Foreseeing from small pieces where a 2-RDM bound needs help: three Si–H σ bonds and one Si–Si σ bond of disilane with its Si2–H8 bond stretched to 1.75 Å

Disilane (H₆Si₂, SMILES [SiH3][SiH3], with its heavy atoms numbered from the left), with its Si2–H8 bond stretched from 1.47 to 1.75 Å. Bond lengths in Å: Si1–Si2 2.31; Si2–H6, Si2–H7 1.47. We keep 8 electrons in 8 localized RHF/6-31G orbitals, and freeze the other 26. Filled in the mean field: 1 = σ(Si2–H6), 2 = σ(Si2–H7), 3 = σ(Si2–H8), 4 = σ(Si1–Si2). Empty: 5 = σ*(Si1–Si2), 6 = σ*(Si2–H6), 7 = σ*(Si2–H7), 8 = σ*(Si2–H8).

H = Σ h_pq E_pq + ½ Σ (pq|rs)(E_pq E_rs − δ_qr E_ps), where E_pq = a_p†a_q + b_p†b_q, and a and b annihilate up and down electrons. Our bounds are for this finite model, defined by these rounded integrals, with h_pq = h_qp, (pq|rs) = (qp|rs) = (rs|pq) and all others zero. Repulsion integrals under 15 were replaced by their mean field. All energies are in millihartree.
h11 = −2730, h22 = −2730, h33 = −2526, h44 = −2600, h55 = −1980, h66 = −2127, h77 = −2127, h88 = −2159, h12 = −71, h13 = −56, h14 = −76, h15 = 51, h16 = −168, h17 = −64, h18 = −56, h23 = −56, h24 = −76, h25 = 51, h26 = −64, h27 = −168, h28 = −56, h34 = −77, h35 = 48, h36 = −60, h37 = −60, h38 = −236, h45 = 336, h46 = −67, h47 = −67, h48 = −58, h56 = −15, h57 = −15, h58 = −16, h67 = −33, h68 = −10, h78 = −10
(11|11) = 562, (11|22) = 276, (11|33) = 259, (11|44) = 268, (11|55) = 261, (11|66) = 496, (11|77) = 297, (11|88) = 287, (22|22) = 562, (22|33) = 259, (22|44) = 268, (22|55) = 261, (22|66) = 297, (22|77) = 496, (22|88) = 287, (33|33) = 501, (33|44) = 253, (33|55) = 245, (33|66) = 277, (33|77) = 277, (33|88) = 457, (44|44) = 472, (44|55) = 378, (44|66) = 287, (44|77) = 287, (44|88) = 277, (55|55) = 341, (55|66) = 272, (55|77) = 272, (55|88) = 263, (66|66) = 479, (66|77) = 310, (66|88) = 299, (77|77) = 479, (77|88) = 299, (88|88) = 454
(16|16) = 125, (17|17) = 17, (18|18) = 16, (26|26) = 17, (27|27) = 125, (28|28) = 16, (36|36) = 15, (37|37) = 15, (38|38) = 125, (45|45) = 77, (46|46) = 17, (47|47) = 17, (48|48) = 17, (56|56) = 16, (57|57) = 16, (58|58) = 15, (67|67) = 19, (68|68) = 18, (78|78) = 18
(11|16) = −90, (11|26) = 32, (11|27) = 45, (11|36) = 30, (11|38) = 53, (11|45) = −58, (11|46) = 33, (11|56) = −18, (11|57) = 18, (11|58) = 17, (11|67) = 22, (11|68) = 19, (11|78) = −15, (22|16) = 45, (22|17) = 32, (22|27) = −90, (22|37) = 30, (22|38) = 53, (22|45) = −58, (22|47) = 33, (22|56) = 18, (22|57) = −18, (22|58) = 17, (22|67) = 22, (22|68) = −15, (22|78) = 19, (33|16) = 40, (33|18) = 28, (33|27) = 40, (33|28) = 28, (33|34) = 16, (33|38) = −78, (33|45) = −52, (33|48) = 29, (33|56) = 15, (33|57) = 15, (33|58) = −16, (33|68) = 19, (33|78) = 19, (44|15) = −25, (44|16) = 44, (44|25) = −25, (44|27) = 44, (44|35) = −24, (44|38) = 51, (44|67) = −17, (44|68) = −16, (44|78) = −16, (55|15) = −15, (55|16) = 37, (55|25) = −15, (55|27) = 37, (55|35) = −15, (55|38) = 44, (66|16) = −78, (66|26) = 21, (66|27) = 44, (66|36) = 21, (66|38) = 53, (66|45) = −60, (66|46) = 21, (77|16) = 44, (77|17) = 21, (77|27) = −78, (77|37) = 21, (77|38) = 53, (77|45) = −60, (77|47) = 21, (88|16) = 42, (88|18) = 19, (88|27) = 42, (88|28) = 19, (88|38) = −64, (88|45) = −57, (88|48) = 19
(17|67) = 15, (26|67) = 15, (38|45) = −16

We want to raise a lower bound on the energy E of the lowest singlet. In a large molecule, trying every condition would be too slow. Can small pieces of it, as in the method of increments, tell us which to add? The variational 2-RDM (two-electron reduced density matrix) lower bound, or bootstrap, is a semidefinite program. Its unknowns are the one- and two-body moments (expectation values), and it minimizes ⟨H⟩ under conditions that the true state meets. The moments that it finds, the minimizer, need not be those of any state. They can be taken real, and averaged over spin rotations. We start with the sum rules ⟨N⟩ = 8, ⟨E_pq N⟩ = 8⟨E_pq⟩ and ⟨S²⟩ = 0, and with ⟨O†O⟩ ≥ 0 for every O that removes two electrons (the P condition), adds two (Q) or moves one (G). At each step we try several further conditions, and keep the cheapest that gains at least half as much as the best.

For orbital 1, say, α1 = a1†a1, β1 = b1†b1, α1′ = 1 − α1, n1 = E11, m1 = 2 − n1, and d1 projects on double occupation. A configuration lists the number of electrons in each orbital. The upper bound comes from a truncated configuration-interaction (CI) trial state, here CI with at most two singly occupied orbitals, at −12792.865. Its main configurations, with their weights rounded down, are 22220000 95.3%, 22020002 1.8%, 02220200 0.96%, 20220020 0.96%, 22202000 0.56%, 22110002 0.02%. We build several such states with the help of full CI, which is affordable here, and pick one with a small error. Full CI also guides the search, by showing how much is left to gain. Numbers are computed in floating point unless they are called proved. Proved bounds are rounded outwards. Unproved energies and gains can be off by 1 in their last digit, as we round them so that they add up. Working uses the printed numbers, an expectation value given without working uses the unrounded moments, and a 0 may be a small number rounded.

We group each empty orbital with the filled one with which it has the largest exchange integral (pq|pq), which gives {1,6}, {2,7}, {3,8} and {4,5}. A piece is a few of these groups, with the other orbitals frozen at their mean-field occupations. P, Q and G are exact for two electrons or two holes, so the error starts with pairs of groups. We compare them with the lowest singlet of each such piece that has two to four empty orbitals.
piece | filled orbitals | largest integral that excites both | gap
{1,2,6,7} | σ(Si2–H6) and σ(Si2–H7) | none | 0.280
{1,3,6,8} | σ(Si2–H6) and σ(Si2–H8) | none | 0.205
{1,4,5,6} | σ(Si2–H6) and σ(Si1–Si2) | none | 0.152
{2,3,7,8} | σ(Si2–H7) and σ(Si2–H8) | none | 0.205
{2,4,5,7} | σ(Si2–H7) and σ(Si1–Si2) | none | 0.152
{3,4,5,8} | σ(Si2–H8) and σ(Si1–Si2) | (38|45) = −16 | 0.379
If these errors simply added, the whole bound's would be 1.373.

Step 1. P, Q and G give −12798.417, which leaves a gap of 5.552. We show a few of the moments, rounded, in units of 10⁻⁴. We mostly pick ones that differ a lot from the trial state's, or that a test below depends on.
moment | meaning | trial state | minimizer
d6 | σ*(Si2–H6) doubly occupied | 104 | 124
m3n8 | holes in σ(Si2–H8) times electrons in σ*(Si2–H8) | 776 | 827
n5n6 | electrons in σ*(Si1–Si2) times electrons in σ*(Si2–H6) | 3 | 223
n5n7 | electrons in σ*(Si1–Si2) times electrons in σ*(Si2–H7) | 3 | 223
E31² | a pair from σ(Si2–H6) to σ(Si2–H8) | 43 | 101
E54² | a pair from σ(Si1–Si2) to σ*(Si1–Si2) | −1526 | −1810
E86m2 | an electron from σ*(Si2–H6) to σ*(Si2–H8), times holes in σ(Si2–H7) | 0 | −96
Against the trial state, the minimizer changes the terms of H that move no electrons by +9.96. Among the others, it saves most on moving a pair from σ(Si1–Si2) to σ*(Si1–Si2) (−2.18), then two electrons from σ(Si2–H8) and σ(Si1–Si2) to σ*(Si1–Si2) and σ*(Si2–H8) (−2.10), then a pair from σ(Si2–H6) to σ*(Si2–H6) (−1.88).
With K = n5 + n6 + n7 + n8 electrons excited, ⟨K(K − 1)⟩/⟨K⟩ would be 1 for double excitations alone. It is 1.06 in the trial state and 3.09 in the minimizer, whose excitations come in larger bunches.

To find the numbered tests, we scan thousands of simple inequalities at the minimizer, and pick a few that it breaks, favouring short ones with a large estimated gain.

Erdahl's T2 condition is ⟨O†O + OO†⟩ ≥ 0 for any sum O of products of a creator followed by two annihilators. The three-body terms cancel.
(1) This tests the amplitude for moving an electron from σ*(Si2–H6) to σ*(Si2–H8) with the T2 operators u = b6†a2a6 and v = b8†a2a6, writing (u,v) for ⟨u†v + vu†⟩.
(u,u) = ⟨α2α6β6′ + α2′α6′β6⟩ = ⟨α6 − α2′α6 + α2′β6 − α6β6⟩ = 125 − 51 + 51 − 124 = 1
(v,v) = ⟨α2α6β8′ + α2′α6′β8⟩ = ⟨α6 − α2′α6 + α2′β8 − α6β8⟩ = 125 − 51 + 52 − 48 = 78
(u,v) = ⟨b8†b6α2′ − b8†b6α6⟩ = −24 − 3 = −27
For O = 4u + v, (O,O) = 16(1) + 78 + 8(−27) = −122, which is impossible. The trial state gives 89.

T1 is like T2, but for products of three annihilators.
(2) This tests the amplitude for moving a pair from σ(Si2–H6) to σ(Si2–H8) with the T1 operators u = a3b3a8, v = a1b1a8 and w = a2b2a8.
(u,u) = ⟨α3β3α8 + α3′β3′α8′⟩ = ⟨α8 + α3′β3′ − α3′α8 − β3′α8⟩ = 214 + 205 − 207 − 206 = 6
(v,v) = ⟨α1β1α8 + α1′β1′α8′⟩ = ⟨α8 + α1′β1′ − α1′α8 − β1′α8⟩ = 214 + 123 − 52 − 52 = 233
(w,w) = ⟨α2β2α8 + α2′β2′α8′⟩ = ⟨α8 + α2′β2′ − α2′α8 − β2′α8⟩ = 214 + 123 − 52 − 52 = 233
(u,v) = ⟨a3†b3†b1a1⟩ = 50
(u,w) = ⟨a3†b3†b2a2⟩ = 50
(v,w) = ⟨a2†b2†b1a1⟩ = 36
For O = 7u − v − w, (O,O) = 49(6) + 233 + 233 − 14(50) − 14(50) + 2(36) = −568, which is impossible. The trial state gives 286.

Braces limit O to some orbitals. Doublet or quartet limits O to that spin. We can ask that a few orbitals have a positive reduced density matrix, with only the electron numbers and spins that the other orbitals can complete. Its higher moments are new unknowns, shared with any other condition on those orbitals.
A condition's cost is its number of Lagrange multipliers: one for an equation or inequality, and r(r + 1)/2 for each spin block with r rows, which makes 6304 for P, Q and G. Its gain is the rise in the bound when we add it and solve again. Its gain in its piece is defined in the same way, for the piece made of its own orbitals, with the conditions kept so far that lie there.
condition | cost | gain in its piece | gain
T1 on {1,2,6,7} | 220 | 0.272 | 0.224
quartet T2 on {1,3,6,8} | 300 | 0.204 | 0.266
quartet T2 on {1,4,5,6} | 300 | 0.150 | 0.178
quartet T2 on {2,4,5,7} | 300 | 0.150 | 0.178
quartet T2 on {3,4,5,8} | 300 | 0.369 | 0.454
density matrix of {2,3,7,8} | 945 | 0.205 | 0.648
We keep quartet T2 on {3,4,5,8}, and the gap falls to 5.098.

Step 2.
moment | meaning | trial state | minimizer
d6 | σ*(Si2–H6) doubly occupied | 104 | 124
m4n5 | holes in σ(Si1–Si2) times electrons in σ*(Si1–Si2) | 238 | 350
n5n6 | electrons in σ*(Si1–Si2) times electrons in σ*(Si2–H6) | 3 | 211
n5n7 | electrons in σ*(Si1–Si2) times electrons in σ*(Si2–H7) | 3 | 211
E54² | a pair from σ(Si1–Si2) to σ*(Si1–Si2) | −1526 | −1792
⟨K(K − 1)⟩/⟨K⟩ is 3.00, against 1.06 in the trial state.

The negative eigenvalues of the whole T1 matrix, over spin orbitals, add up to −3255 in those units, with most weight on products of the orbitals 345 (4%), 167 (3%), 267 (3%) and 368 (3%). Those of T2 add up to −15513, led by 6†15 (2%), 7†25 (2%), 6†16 (1%) and 7†27 (1%).

(3) This tests the amplitude for moving an electron from σ*(Si2–H6) to σ*(Si2–H8) with the T2 operators u = b6†b2a6, v = b5†b2a6 and w = b8†b2a6.
(u,u) = ⟨β2α6β6′ + β2′α6′β6⟩ = ⟨α6 − β2′α6 + β2′β6 − α6β6⟩ = 125 − 51 + 51 − 124 = 1
(v,v) = ⟨β2β5′α6 + β2′β5α6′⟩ = ⟨α6 + β2′β5 − β2′α6 − β5α6⟩ = 125 + 54 − 51 − 53 = 75
(w,w) = ⟨β2α6β8′ + β2′α6′β8⟩ = ⟨α6 − β2′α6 + β2′β8 − α6β8⟩ = 125 − 51 + 57 − 54 = 77
(u,v) = ⟨b6†b5β2′ − b6†b5α6⟩ = 16 − (−3) = 19
(u,w) = ⟨b8†b6β2′ − b8†b6α6⟩ = −24 − 3 = −27
(v,w) = ⟨b8†b5β2′ − b8†b5α6⟩ = 27 − 27 = 0
For O = 4u − v + w, (O,O) = 16(1) + 75 + 77 − 8(19) + 8(−27) − 2(0) = −200, which is impossible. The trial state gives 159.

(4) This tests the amplitude for moving an electron from σ*(Si1–Si2) to σ*(Si2–H7) with the T1 operators u = a3a4a5 and v = a3a4a7.
(u,u) = ⟨α3α4α5 + α3′α4′α5′⟩ = ⟨α5 + α3′α4′ − α3′α5 − α4′α5⟩ = 95 + 21 − 26 − 89 = 1
(v,v) = ⟨α3α4α7 + α3′α4′α7′⟩ = ⟨α7 + α3′α4′ − α3′α7 − α4′α7⟩ = 125 + 21 − 54 − 52 = 40
(u,v) = ⟨a7†a5 − a7†a5α3′ − a7†a5α4′⟩ = −4 − 20 − 2 = −26
For O = 2u + v, (O,O) = 4(1) + 40 + 4(−26) = −60, which is impossible. The trial state gives 88.

T2′ extends T2 by letting each of its two squares add its own single annihilators, on any of the same orbitals, to O.
condition | cost | gain in its piece | gain
T1 on {2,4,5,7} | 220 | 0.150 | 0.138
T1 on {3,4,5,8} | 220 | 0.000 | 0.024
quartet T2 on {1,2,6,7} | 300 | 0.272 | 0.234
density matrix of {2,3,7,8} | 945 | 0.205 | 0.637
T1 on {1,2,3,6,7,8} | 2695 | 1.519 | 1.338
T2′ on {1,3,6,8} | 2928 | 0.205 | 0.331
T2′ on {1,4,5,6} | 2928 | 0.152 | 0.386
We keep T1 on {1,2,3,6,7,8}, and the gap falls to 3.760.

Step 3.
moment | meaning | trial state | minimizer
d7 | σ*(Si2–H7) doubly occupied | 104 | 119
m1n5 | holes in σ(Si2–H6) times electrons in σ*(Si1–Si2) | 5 | 188
m2n5 | holes in σ(Si2–H7) times electrons in σ*(Si1–Si2) | 5 | 188
E54² | a pair from σ(Si1–Si2) to σ*(Si1–Si2) | −1526 | −1751
E75n6 | an electron from σ*(Si1–Si2) to σ*(Si2–H7), times electrons in σ*(Si2–H6) | 0 | 76
⟨K(K − 1)⟩/⟨K⟩ is 2.52, against 1.06 in the trial state.

(5) This tests the amplitude for moving an electron from σ*(Si1–Si2) to σ*(Si2–H7) with the T2′ operators u = b7†b6a7, v = b7†a5b6 and w = β4′a7.
(u,u) = ⟨β6α7β7′ + β6′α7′β7⟩ = ⟨β7 + β6α7 − β6β7 − α7β7⟩ = 120 + 30 − 30 − 119 = 1
(v,v) = ⟨α5β6β7′ + α5′β6′β7⟩ = ⟨β7 + α5β6 − α5β7 − β6β7⟩ = 120 + 46 − 46 − 30 = 90
(w,w) = ⟨β4′α7 + β4′α7′⟩ = ⟨β4′⟩ = 92
(u,v) = ⟨−a7†a5β6 + a7†a5β7⟩ = −18 + (−5) = −23
(u,w) = ⟨b7†b6β4′⟩ = −18
(v,w) = 0
For O = 6u + v + w, (O,O) = 36(1) + 90 + 92 + 12(−23) + 12(−18) + 2(0) = −274, which is impossible. The trial state gives 142.

From here on, if no candidate gains much, we also try T2′ on one or two pieces of three groups, which we pick by an estimate on the whole molecule.
condition | cost | gain in its piece | gain
T1 on {1,3,6,8} | 220 | 0.204 | 0.000
T1 on {2,4,5,7} | 220 | 0.150 | 0.159
quartet T2 on {1,2,6,7} | 300 | 0.272 | 0.000
quartet T2 on {2,3,7,8} | 300 | 0.204 | 0.002
density matrix of {2,3,7,8} | 945 | 0.205 | 0.182
T2′ on {1,4,5,6} | 2928 | 0.152 | 0.427
quartet T2 on {1,3,4,5,6,8} | 4095 | 1.242 | 0.692
The last addition has cut the gain of quartet T2 on {1,2,6,7} from 0.234 to 0.000. We keep T2′ on {1,4,5,6}, and the gap falls to 3.333.

Step 4.
moment | meaning | trial state | minimizer
d7 | σ*(Si2–H7) doubly occupied | 104 | 118
m2n5 | holes in σ(Si2–H7) times electrons in σ*(Si1–Si2) | 5 | 216
n5n7 | electrons in σ*(Si1–Si2) times electrons in σ*(Si2–H7) | 3 | 212
E54² | a pair from σ(Si1–Si2) to σ*(Si1–Si2) | −1526 | −1719
E85n7 | an electron from σ*(Si1–Si2) to σ*(Si2–H8), times electrons in σ*(Si2–H7) | −1 | 90
Against the trial state, the minimizer changes the terms of H that move no electrons by +7.06. Among the others, it saves most on moving a pair from σ(Si1–Si2) to σ*(Si1–Si2) (−1.48), then two electrons from σ(Si2–H8) and σ(Si1–Si2) to σ*(Si1–Si2) and σ*(Si2–H8) (−1.44), then a pair from σ(Si2–H7) to σ*(Si2–H7) (−1.39).
⟨K(K − 1)⟩/⟨K⟩ is 2.42, against 1.06 in the trial state.

The negative eigenvalues of T1 add up to −1971, led by 345 (6%), 457 (5%), 225 (4%) and 278 (4%). Those of T2 add up to −8810, led by 7†25 (4%), 2†47 (2%), 8†35 (2%) and 8†45 (2%).

(6) This tests the amplitude for moving an electron from σ*(Si1–Si2) to σ*(Si2–H7) with the T2 operators u = b7†a7a8, v = b7†a5a7 and w = b7†a5a8.
(u,u) = ⟨α7β7′α8 + α7′β7α8′⟩ = ⟨β7 − α7β7 + α7α8 − β7α8⟩ = 119 − 118 + 34 − 35 = 0
(v,v) = ⟨α5α7β7′ + α5′α7′β7⟩ = ⟨β7 + α5α7 − α5β7 − α7β7⟩ = 119 + 53 − 54 − 118 = 0
(w,w) = ⟨α5β7′α8 + α5′β7α8′⟩ = ⟨β7 − α5β7 + α5α8 − β7α8⟩ = 119 − 54 + 26 − 35 = 56
(u,v) = ⟨−a8†a5α7 + a8†a5β7⟩ = −23 + 23 = 0
(u,w) = ⟨−a7†a5β7 + a7†a5α8⟩ = −(−5) + 21 = 26
(v,w) = ⟨a8†a7α5 − a8†a7β7⟩ = −10 − 3 = −13
For O = 3u − v − w, (O,O) = 9(0) + 0 + 56 − 6(0) − 6(26) + 2(−13) = −126, which is impossible. The trial state gives 76.

condition | cost | gain in its piece | gain
quartet T2 on {1,3,6,8} | 300 | 0.204 | 0.010
quartet T2 on {1,4,5,6} | 300 | 0.000 | 0.000
quartet T2 on {2,3,7,8} | 300 | 0.204 | 0.001
quartet T2 on {2,4,5,7} | 300 | 0.150 | 0.306
density matrix of {1,2,6,7} | 945 | 0.280 | 0.246
T2′ on {3,4,5,8} | 2928 | 0.010 | 0.177
quartet T2 on {1,2,3,6,7,8} | 4095 | 0.093 | 0.099
quartet T2 on {1,3,4,5,6,8} | 4095 | 0.966 | 0.410
T2′ on {2,3,4,5,7,8} | 30201 | 1.482 | 1.371
We keep T2′ on {2,3,4,5,7,8}, and the gap falls to 1.962.

Step 5.
moment | meaning | trial state | minimizer
d6 | σ*(Si2–H6) doubly occupied | 104 | 114
m1n8 | holes in σ(Si2–H6) times electrons in σ*(Si2–H8) | 14 | 160
n6n8 | electrons in σ*(Si2–H6) times electrons in σ*(Si2–H8) | 9 | 153
E65n8 | an electron from σ*(Si1–Si2) to σ*(Si2–H6), times electrons in σ*(Si2–H8) | −1 | 70
E83E54 | electrons from σ(Si2–H8) to σ*(Si2–H8) and from σ(Si1–Si2) to σ*(Si1–Si2) | 0 | 463
⟨K(K − 1)⟩/⟨K⟩ is 1.78, against 1.06 in the trial state.

(7) This tests the amplitude for moving an electron from σ*(Si1–Si2) to σ*(Si2–H6) with the T2 operators u = b6†a6a8 and v = b6†a5a8.
(u,u) = ⟨α6β6′α8 + α6′β6α8′⟩ = ⟨β6 − α6β6 + α6α8 − β6α8⟩ = 116 − 114 + 38 − 39 = 1
(v,v) = ⟨α5β6′α8 + α5′β6α8′⟩ = ⟨β6 − α5β6 + α5α8 − β6α8⟩ = 116 − 13 + 11 − 39 = 75
(u,v) = ⟨−a6†a5β6 + a6†a5α8⟩ = −(−6) + 18 = 24
For O = 5u − v, (O,O) = 25(1) + 75 − 10(24) = −140, which is impossible. The trial state gives 70.

condition | cost | gain in its piece | gain
T1 on {1,3,6,8} | 220 | 0.204 | 0.000
T1 on {2,4,5,7} | 220 | 0.150 | 0.000
density matrix of {1,2,6,7} | 945 | 0.280 | 0.180
T2′ on {2,3,7,8} | 2928 | 0.205 | 0.000
quartet T2 on {1,3,4,5,6,8} | 4095 | 0.966 | 0.219
T2′ on {1,2,4,5,6,7} | 30201 | 1.355 | 0.318
T2′ on {1,3,4,5,6,8} | 30201 | 1.175 | 0.418
We keep quartet T2 on {1,3,4,5,6,8}, and the gap falls to 1.743.

Step 6.
moment | meaning | trial state | minimizer
d7 | σ*(Si2–H7) doubly occupied | 104 | 110
m1m2 | holes in σ(Si2–H6) times holes in σ(Si2–H7) | 6 | 130
m2n6 | holes in σ(Si2–H7) times electrons in σ*(Si2–H6) | 9 | 131
E75m1 | an electron from σ*(Si1–Si2) to σ*(Si2–H7), times holes in σ(Si2–H6) | 0 | 60
E83E54 | electrons from σ(Si2–H8) to σ*(Si2–H8) and from σ(Si1–Si2) to σ*(Si1–Si2) | 0 | 465
⟨K(K − 1)⟩/⟨K⟩ is 1.62, against 1.06 in the trial state.

The negative eigenvalues of T1 add up to −382, led by 267 (9%), 145 (8%), 127 (7%) and 167 (7%). Those of T2 add up to −1929, led by 6†16 (3%), 1†27 (3%), 7†17 (3%) and 7†67 (3%).

(8) This tests the amplitude for moving an electron from σ*(Si1–Si2) to σ*(Si2–H7) with the T2 operators u = b7†b1a7, v = b5†b1a7 and w = b7†b1a5.
(u,u) = ⟨β1α7β7′ + β1′α7′β7⟩ = ⟨α7 − β1′α7 + β1′β7 − α7β7⟩ = 112 − 32 + 32 − 110 = 2
(v,v) = ⟨β1β5′α7 + β1′β5α7′⟩ = ⟨α7 + β1′β5 − β1′α7 − β5α7⟩ = 112 + 14 − 32 − 8 = 86
(w,w) = ⟨β1α5β7′ + β1′α5′β7⟩ = ⟨α5 − β1′α5 + β1′β7 − α5β7⟩ = 71 − 13 + 32 − 8 = 82
(u,v) = ⟨b7†b5β1′ − b7†b5α7⟩ = 15 − (−5) = 20
(u,w) = ⟨a7†a5 − a7†a5β1′ − a7†a5β7⟩ = −7 − 15 − (−5) = −17
(v,w) = ⟨−a7†b7†b5a5⟩ = −10
For O = 7u − v + w, (O,O) = 49(2) + 86 + 82 − 14(20) + 14(−17) − 2(−10) = −232, which is impossible. The trial state gives 137.

condition | cost | gain in its piece | gain
T1 on {1,3,6,8} | 220 | 0.204 | 0.000
T1 on {1,4,5,6} | 220 | 0.000 | 0.000
quartet T2 on {2,4,5,7} | 300 | 0.150 | 0.000
density matrix of {1,2,6,7} | 945 | 0.280 | 0.254
density matrix of {2,3,7,8} | 945 | 0.205 | 0.000
quartet T2 on {2,3,4,5,7,8} | 4095 | 0.000 | 0.000
T2′ on {1,2,4,5,6,7} | 30201 | 1.355 | 0.375
T2′ on {1,3,4,5,6,8} | 30201 | 0.209 | 0.199
The last addition has raised the gain of the density matrix of {1,2,6,7} from 0.180 to 0.254. We keep the density matrix of {1,2,6,7}, and the gap falls to 1.489.

At four of the six steps, a condition with the largest gain in its piece also gained most in the whole. These six additions cost 41164. Leaving out each addition in turn would lose 0.000, 0.075, 0.097, 1.217, 0.293 and 0.254. So quartet T2 on {3,4,5,8} could now be dropped. For comparison, P, Q and G would leave 1.373 with all of T1 at a cost of 15792, or 0.597 with all of T2′ at a cost of 164856.

For the conditions that we kept, the Lagrange multipliers write H as a constant plus terms with nonnegative expectation values (a sum-of-squares certificate, too long to print). Rounding them and the trial state, checking in exact arithmetic and rounding the result outwards proves −12794.354 ≤ E ≤ −12792.864.
Evaluating the certificate in the trial state shows where the remaining gap is, rounded so as to add up: 0.056 in P, 0.060 in Q, 0.277 in G, 0.111 in T1 on {1,2,3,6,7,8}, 0.098 in T2′ on {1,4,5,6}, 0.630 in T2′ on {2,3,4,5,7,8}, 0.184 in quartet T2 on {1,3,4,5,6,8} and 0.073 in the density matrix of {1,2,6,7}. The other condition has under 0.001. Full CI gives −12793.415, so 0.550 of the gap is the trial state's own error.